A renormalized lower bound for the spin-1 Heisenberg chain with a field along x

Each site n ∈ ℤ has a spin Sₙ of length 1 (ħ = 1), and

H = Σₙ [Sₙ·Sₙ₊₁ − 3 Sˣₙ].

Bound the ground-state energy per site, e, by consistent marginals that a matrix-product tensor compresses.

Bounds are rounded outwards (lower ones down, upper ones up). Gaps come from the printed numbers.

Turning every second spin by π about x makes the summand SˣₙSˣₙ₊₁ − SʸₙSʸₙ₊₁ − SᶻₙSᶻₙ₊₁ − 3 Sˣₙ, and all below is in that frame. Take the matrix-product state with A(+) = [[12, 2], [−2, 2]], A(0) = [[7, −4], [4, 6]] and A(−) = [[1, −4], [4, 3]]. On the entries 11, 12, 22 of a symmetric M, its transfer map M → ΣAMAᵀ is [[194, −16, 36], [8, 33, −32], [36, 64, 49]], with leading eigenvalue 202.44. Contracting with the left and right fixed points [[0.809, −0.002], [−0.002, 0.191]] and [[0.809, 0.002], [0.002, 0.191]] (shown rounded) gives ⟨SˣₙSˣₙ₊₁⟩ = 0.32828, ⟨SʸₙSʸₙ₊₁⟩ = 0.20312, ⟨SᶻₙSᶻₙ₊₁⟩ = 0.43229 and ⟨Sˣₙ⟩ = 0.63615, so e ≤ −2.2155. Bond dimension χ = 48 gives e ≤ −2.2266. The best product state found has −2.1250, which puts the correlation energy at about 0.1016. Gaps to −2.2266, in brackets below, are fractions of that.

Minimizing the energy over density matrices of a window whose left and right marginals agree gives e ≥ −2.50001 on 2 sites (269%), −2.334 on 3 (106%), −2.266 on 4 (39%) and −2.260 on 5 (33%), the last in 6 s.

Beyond four sites, keep only ω = (1⊗W⊗1)ρ(1⊗W⊗1)ᵀ, of side 9χ², where W sends the inner spins to the product of their matrices: ++ → [[140, 28], [−28, 0]], +0 → [[92, −36], [−6, 20]], +− → [[20, −42], [6, 14]], 0+ → [[92, 6], [36, 20]], 00 → [[33, −52], [52, 20]], 0− → [[−9, −40], [28, 2]], −+ → [[20, −6], [42, 14]], −0 → [[−9, −28], [40, 2]], −− → [[−15, −16], [16, −7]], and so on. If R and L multiply in one more spin's matrix on the right and on the left, the next length's ω′ ⪰ 0 has tr_right ω′ = (1⊗R)ω(1⊗R)ᵀ and tr_left ω′ = (L⊗1)ω(L⊗1)ᵀ. The state is also averaged over the rotation by π about x, which the four-site ρ must respect. The true state meets all these conditions whatever the tensor, so each entry below is a lower bound on e. A column ends when it stalls, closes the gap or grows costly.

sites | side of ρ | the tensor above | a χ = 3 tensor with energy −2.2235
6 | 729 | −2.249 (22%), 0.2 s | −2.249 (22%), 1 s
8 | 6561 | −2.241 (14%), 0.3 s | −2.240 (13%), 3 s
12 | 3¹² | −2.2364 (9.6%), 0.4 s | −2.2322 (5.5%), 6 s
16 | 3¹⁶ | −2.2356 (8.9%), 0.7 s | −2.2307 (4.0%), 9 s
24 | 3²⁴ | −2.2354 (8.7%), 1 s | −2.2297 (3.1%), 18 s
32 | 3³² | −2.2354 (8.7%), 1 s | not run

Compression leaves a gap of 0.0031 at best in this table, 11 times smaller than the 0.0334 of five full sites. A random χ = 2 tensor gives −2.250 (23%) on 12 sites. Altogether −2.2297 ≤ e ≤ −2.2266. The lower bound comes from the table's entry for 24 sites and χ = 3, and the upper from the state with χ = 48, by separate certificates that are not printed.

uncertified mean, in the turned frame | optimum on 24 sites, χ = 3 | a trial state of large χ
SˣₙSˣₙ₊₁ | 0.3146 | 0.3195
SʸₙSʸₙ₊₁ | 0.3180 | 0.3132
SᶻₙSᶻₙ₊₁ | 0.3214 | 0.3210
Sˣₙ | 0.6349 | 0.6373